Entropy of a four-state model with anisotropic exclusions on the square lattice

Each site of the infinite square lattice is in one of the states a, b, c, d. Neighbours along x may not form the pairs cc, cd or dd, and neighbours along y may not form the pairs ab, bd or cc, in either order. All allowed configurations have weight 1. Bound κ = lim Z^(1/N), where Z sums these weights on a rectangle of N sites with free boundaries. The entropy per site is ln κ.

Bounds are rounded outwards (lower ones down, upper ones up), and the gaps between them come from the printed numbers.

Let λₙ and μₙ be the growth factors of Z per row on an open strip and on a cylinder, with rows of n sites along x. Building Z column by column instead uses a matrix S that is symmetric, because the weights are mirror symmetric. Rayleigh's principle for S, with half of a strip as trial vector, gives κ^(n−m) ≥ λₙ/λₘ for odd m < n, and tr Sⁿ gives κⁿ ≤ μₙ for even n (Calkin–Wilf).

Each growth factor is the top eigenvalue of a transfer matrix T. Rows equivalent under spatial symmetry form one class, as do those joined by a slash, which continue alike. Entry (i, j) sums the weights of all rows of class j that can follow one of class i. Rows that are forbidden, or that nothing can follow, are left out.

Strip of 1, on a/d, b, c: T = [2 0 1; 0 1 1; 2 1 0] has the characteristic factor x³ − 3x² − x + 4, so λ₁ ≈ 2.8608.
Strip of 2, on aa/ad, ab/bd, ac, bb, bc: T = [3 0 2 0 0; 0 2 1 0 1; 3 2 1 0 1; 0 0 0 1 2; 0 2 1 1 1] has the characteristic factor x³ − 6x² + 3x + 6, so λ₂ ≈ 5.2015. Closing it changes nothing, so μ₂ = λ₂.
Strip of 3, on aaa/aad/ada/dad, aab/adb/bad, aac/cad, aba/abd/dbd, abb/bbd, abc/cbd, aca, acb, bab/bdb, bac, bbb, bbc, bcb, cac, cbc: T = [5 0 4 0 0 0 1 0 0 0 0 0 0 1 0; 0 3 2 0 0 0 0 1 0 1 0 0 0 1 0; 5 3 2 0 0 0 1 1 0 1 0 0 0 0 0; 0 0 0 4 0 4 1 0 0 0 0 0 0 0 1; 0 0 0 0 2 2 0 1 0 0 0 1 0 0 1; 0 0 0 4 2 2 1 1 0 0 0 1 0 0 0; 5 0 4 4 0 4 0 0 0 0 0 0 0 1 1; 0 3 2 0 2 2 0 0 0 1 0 1 0 1 1; 0 0 0 0 0 0 0 0 2 2 0 0 1 1 0; 0 3 2 0 0 0 0 1 2 1 0 0 1 0 0; 0 0 0 0 0 0 0 0 0 0 1 2 1 0 1; 0 0 0 0 2 2 0 1 0 0 1 1 1 0 0; 0 0 0 0 0 0 0 0 2 2 1 2 0 1 1; 5 6 0 0 0 0 1 2 2 0 0 0 1 0 0; 0 0 0 4 4 0 1 2 0 0 1 0 1 0 0] maps (21, 10, 20, 12, 6, 12, 28, 14, 5, 10, 3, 6, 7, 21, 12) to (234, 115, 227, 136, 68, 132, 314, 155, 58, 111, 34, 66, 78, 238, 138), so 132/12 ≤ λ₃ ≤ 58/5. Numerically, λ₃ ≈ 11.243.
Cylinder of 3, on aaa/aad, aab/abd, aac, abb/bbd, abc, bbb, bbc: T = [4 0 3 0 0 0 0; 0 3 1 0 2 0 0; 4 3 2 0 2 0 0; 0 0 0 2 2 0 1; 0 3 1 2 2 0 1; 0 0 0 0 0 1 3; 0 0 0 2 2 1 2] has the characteristic factor x³ − 9x² + 9x + 8, so μ₃ ≈ 7.6954.
Cylinder of 4, on aaaa/aaad/adad, aaab/aabd/abad/adbd, aaac/acad, aabb/abbd, aabc/acbd, abab/abdb/bdbd, abac, abbb/bbbd, abbc, abcb/bcbd, acac, acbc, bbbb, bbbc, bcbc: T = [7 0 8 0 0 0 0 0 0 0 2 0 0 0 0; 0 5 2 0 4 0 1 0 0 0 1 1 0 0 0; 7 5 6 0 4 0 1 0 0 0 1 1 0 0 0; 0 0 0 3 4 0 0 0 2 0 0 2 0 0 0; 0 5 2 3 4 0 1 0 2 0 1 1 0 0 0; 0 0 0 0 0 4 2 0 0 4 1 0 0 0 1; 0 5 2 0 4 4 1 0 0 4 0 1 0 0 1; 0 0 0 0 0 0 0 2 2 2 0 1 0 1 1; 0 0 0 3 4 0 0 2 2 2 0 1 0 1 1; 0 0 0 0 0 4 2 2 2 2 1 1 0 1 0; 7 10 4 0 8 4 0 0 0 4 1 2 0 0 1; 0 5 2 6 4 0 1 2 2 2 1 2 0 1 1; 0 0 0 0 0 0 0 0 0 0 0 0 1 4 2; 0 0 0 0 0 0 0 2 2 2 0 1 1 3 1; 0 0 0 0 0 4 2 4 4 0 1 2 1 2 1] maps (134, 73, 154, 40, 84, 40, 84, 22, 46, 46, 197, 107, 12, 25, 59) to (2564, 1397, 2951, 762, 1609, 768, 1603, 419, 875, 885, 3770, 2056, 230, 481, 1132), so 875/46 ≤ μ₄ ≤ 481/25. Numerically, μ₄ ≈ 19.147.

Each eigenvalue lies between a Rayleigh quotient and the largest ratio (Tv)ᵢ/vᵢ of a positive vector (Collatz–Wielandt), and what follows uses those enclosures unrounded, or the exact values. The table takes the best m, and gives the least gap so far in ln κ over the entropy, Δ ≈ 0.724 per site. The time at n = 5 includes finding μ₅.
n | m | κ ≥ | κ ≤ | gap/Δ | time
2 | 1 | 1.8181 | 2.2807 | 31% | <0.01 s
3 | 1 | 1.9824 | – | 19% | <0.01 s
4 | 3 | 2.0239 | 2.0919 | 4.6% | <0.01 s
5 | 3 | 2.0499 | – | 2.8% | 0.02 s
6 | 5 | 2.0563 | 2.0681 | 0.79% | 0.1 s
7 | 5 | 2.0602 | – | 0.53% | 0.1 s
8 | 7 | 2.0611 | 2.0635 | 0.16% | 2 s
9 | 7 | 2.0616 | – | 0.13% | 3 s

Parity matters here: λ₃/λ₂ = 2.162 exceeds κ and μ₃^(1/3) = 1.974 is below κ. Strips and cylinders with rows along y give 2.054 ≤ κ ≤ 2.094 up to n = 6.

Altogether 2.0616 ≤ κ ≤ 2.0635, so 0.72348 ≤ ln κ ≤ 0.72441. With activities exp(∓0.1) for state a, μ₈ gives κ ≤ 1.9666 and κ ≤ 2.1783. By convexity, with κ ≥ 2.0616, its share ρ of the sites obeys 0.471 ≤ ρ ≤ 0.551.